Inner projections for two charged anyons with statistics parameter 1/3 in a trap

Two anyons in a plane gain the phase exp(iπα), α = 1/3, on exchange, and their wavefunction vanishes at contact. They have H = ½(p₁² + p₂² + r₁² + r₂²) + V in oscillator units, with V = 0.8/r at distance r. E is the third level with relative angular momentum 2 + α and an unexcited centre of mass.

Bounds are rounded outwards (lower ones down, upper ones up). Gaps come from the printed numbers.

Write the state as f(r) times the free r^(7/3) exp(−r²/4). On f, H = 13/3 + K + V, and means ⟨…⟩ have the weight r^(17/3) exp(−r²/2). Here Krᵏ = k rᵏ − k(k + 14/3) rᵏ⁻², so Kr = −(17/3)/r + r, Kr² = −40/3 + 2r², Kr³ = −23r + 3r³ and Kr⁴ = −(104/3)r² + 4r⁴. Its levels are 0, 2, 4, 6, 8, … ⟨Krᵏ⟩ = 0 and ⟨r⟩ = μ = √2 Γ(23/6)/Γ(10/3) ≈ 2.487298 give ⟨r⁻¹⟩ = (3/17)μ, ⟨r²⟩ = 20/3, ⟨r³⟩ = (23/3)μ, ⟨r⁴⟩ = 520/9, ⟨r⁵⟩ = (667/9)μ, ⟨r⁶⟩ = 16640/27, ⟨r⁷⟩ = (23345/27)μ, ⟨r⁸⟩ = 632320/81 and ⟨r⁹⟩ = (957145/81)μ.

Schwarz's inequality gives V ≥ |g⟩⟨g|/⟨g²/V⟩ for any g. Choosing g = (K − ε)f makes this weaker repulsion solvable: it lifts as many of K's levels above ε as the quadratic form G = ⟨fg⟩ + ⟨g²/V⟩ has negative directions. Try f = 1 − (3/10)r² + (9/520)r⁴, with Kf = 4 − (6/5)r² + (9/130)r⁴ and 1/V = r/0.8:
⟨f²⟩ = ⟨1 − (3/5)r² + (81/650)r⁴ − (27/2600)r⁶ + (81/270400)r⁸⟩ = 1 − 4 + 36/5 − 32/5 + 152/65 = 9/65
⟨rf²⟩ = ⟨r − (3/5)r³ + (81/650)r⁵ − (27/2600)r⁷ + (81/270400)r⁹⟩ = μ − (23/5)μ + (6003/650)μ − (4669/520)μ + (191429/54080)μ = (53073/270400)μ.
So G ≈ 0.61025(ε − 4)² − 0.13846(ε − 4), negative from 4.000 to 4.227. Hence E − 13/3 ≥ 4.226.

At ε = 4.302, one of three levels must be lifted:
f = 1 + 0.0344r − 0.2048r² − 0.07422r³ + 0.02944r⁴
g ≈ −0.194933/r − 1.57133 + 1.59347r − 0.549137r² + 0.0966344r³ − 0.00889088r⁴ (used unrounded)
⟨fg⟩ ≈ −0.0561623
⟨g²/V⟩ ≈ 0.0561185.
G ≈ −0.0000438 < 0, so E − 13/3 ≥ 4.302. Bazley's projection on 3, 4, 8, 16 and 32 of K's eigenfunctions gives 4.254, 4.284, 4.3004, 4.30239 and 4.302674.

Building f from the first n of 1, r, r², …, with Rayleigh–Ritz in the same, encloses E − 13/3. Gaps are relative to V's shift of this level, about 0.303.
n | lower | upper | gap | time
6 | 4.3027191 | 4.3027213 | 0.00073% | 30 ms
8 | 4.30272119973 | 4.30272120048 | 2.5×10⁻⁷% | 30 ms
So 8.63605453306 ≤ E ≤ 8.63605453382.